The equation of state of the Kondo lattice model on the chain

Spin-½ electrons move on an infinite one-dimensional lattice. Each site i also has a localized spin ½, labelled i′. The bonds are j–(j+1). Each site has two bonds.

  H = −Σ_bonds t T_ij + Σ_sites J_K S_i·S_i′,

with T_ij = Σ_σ (c†_iσ c_jσ + h.c.), n_i = n_i↑ + n_i↓ and S_i the spin at i. Here t = 1 and J_K = 1.5. Let e(n) be the ground-state energy per site at n electrons per site. What do bounds on it prove about the chemical potential, the charge gap at n = 1 and phase separation?

Bounds are rounded outwards (lower ones down, upper ones up), the lines' intercepts down and trial values Φ up. Percentages come from the printed numbers.

Lower bounds come from Anderson's argument. In a symmetry-averaged state equivalent terms have equal means, so one cell of H − μ Σ n_i has the same mean as any cluster operator h with the same total coefficient for each type of term. That mean is at least the lowest level of h over all particle numbers. The coefficients are optimized on the sites 0 1 2, and then on 0 1 2 3 4, there with T_ij and S_i·S_j allowed on further pairs, in 2 s a point. Upper bounds are from matrix-product states of bond dimension up to 56. The gap between the two is given relative to the energy that the upper bound gains over uncorrelated sites, filled at random so as to minimize just the on-site terms.

At n = 1, with sites numbered from 1 as listed, the coefficients on three sites round to
  h = −(T_12 + T_23)/2 + 0.01(S_1·S_1′ + S_3·S_3′)/2 + 1.49 S_2·S_2′.
With 0, 1, 2, … electrons the lowest levels are about 0.00, −1.46, −1.661, −1.664, −1.661, −1.46, 0.00. The proved minimum gives e ≥ −1.6638 ≥ −1.664.

The table's other lower bounds, including all those on 5 sites, come from separate certificates that are not shown. Unless stated otherwise, what follows uses the better lower bound in each row. Each certificate holds at every density, as a line of slope μ below e(n).
n | lower bound, 3 sites | lower bound, 5 sites | upper bound | uncorrelated sites | gap | the better bound's line
1/4 | −0.696 | −0.664 | −0.643 | −0.281 | 5.8% | −0.095 − 2.276n
1/3 | −0.927 | −0.845 | −0.823 | −0.375 | 4.9% | −0.148 − 2.092n
1/2 | −1.228 | −1.149 | −1.117 | −0.563 | 5.8% | −0.372 − 1.554n
2/3 | −1.475 | −1.370 | −1.334 | −0.750 | 6.2% | −0.652 − 1.077n
3/4 | −1.551 | −1.455 | −1.413 | −0.844 | 7.4% | −0.738 − 0.957n
1 | −1.664 | −1.604 | −1.591 | −1.125 | 2.8% | −1.604
5/4 | −1.551 | −1.455 | −1.413 | −0.844 | 7.4% | −2.652 + 0.957n
Exactly, e(0) = 0 and e(2) = 0.

Since e is convex, its slopes on either side of n lie between those of any chords to a lower and a higher density. The best chords give:
  n = 1/4: μ ≥ (−0.664 − 0)/0.25 ≥ −2.66 and μ ≤ (−0.823 + 0.664)/(1/12) ≤ −1.90
  n = 1/3: μ ≥ (−0.845 + 0.643)/(1/12) ≥ −2.43 and μ ≤ (−1.117 + 0.845)/(1/6) ≤ −1.63
  n = 1/2: μ ≥ (−1.149 + 0.823)/(1/6) ≥ −1.96 and μ ≤ (−1.334 + 1.149)/(1/6) ≤ −1.11
  n = 2/3: μ ≥ (−1.370 + 1.117)/(1/6) ≥ −1.52 and μ ≤ (−1.591 + 1.370)/(1/3) ≤ −0.66
  n = 3/4: μ ≥ (−1.455 + 1.117)/0.25 ≥ −1.36 and μ ≤ (−1.591 + 1.455)/0.25 ≤ −0.54
  n = 1: μ ≥ (−1.604 + 1.413)/0.25 ≥ −0.77 and μ ≤ (−1.413 + 1.604)/0.25 ≤ 0.77
  n = 5/4: μ ≥ (−1.455 + 1.591)/0.25 ≥ 0.54 and μ ≤ (0 + 1.455)/0.75 ≤ 1.94
The charge gap at n = 1, the jump of the slope, is at most 0.77 + 0.77 = 1.54. Chords cannot show that it is positive.

If two densities coexist, e is linear between them. That rules out these pairs, and any that enclose them:
  0 and 1/3: mixed with weights 1/4 and 3/4, they have energy at least −0.634, but e(1/4) ≤ −0.643;
  1/3 and 2/3: mixed with weights 1/2 and 1/2, they have energy at least −1.108, but e(1/2) ≤ −1.117;
  1/2 and 1: mixed with weights 1/2 and 1/2, they have energy at least −1.377, but e(3/4) ≤ −1.413;
  3/4 and 5/4: mixed with weights 1/2 and 1/2, they have energy at least −1.455, but e(1) ≤ −1.591;
  1 and 2: mixed with weights 3/4 and 1/4, they have energy at least −1.203, but e(5/4) ≤ −1.413.

At a given μ the density minimizes e − μn. A line a + sn and a trial value Φ of e − μn then require a + (s − μ)n ≤ Φ.
  At μ = −1.6 the state with n = 1/2 reaches −0.317, so n ≥ (−0.317 + 0.148)/(−2.092 + 1.6) ≥ 0.34 and n ≤ (−0.317 + 0.652)/(−1.077 + 1.6) ≤ 0.65.
  At μ = −1 the state with n = 2/3 reaches −0.667, so n ≥ (−0.667 + 0.372)/(−1.554 + 1) ≥ 0.53 and n ≤ (−0.667 + 1.604)/(0 + 1) ≤ 0.94.
  At μ = −0.3 the state with n = 1 reaches −1.291, so n ≥ (−1.291 + 0.738)/(−0.957 + 0.3) ≥ 0.84 and n ≤ (−1.291 + 1.604)/(0 + 0.3) ≤ 1.05.
  At μ = 0.3 the state with n = 1 reaches −1.891, so n ≥ (−1.891 + 1.604)/(0 − 0.3) ≥ 0.95 and n ≤ (−1.891 + 2.652)/(0.957 − 0.3) ≤ 1.16.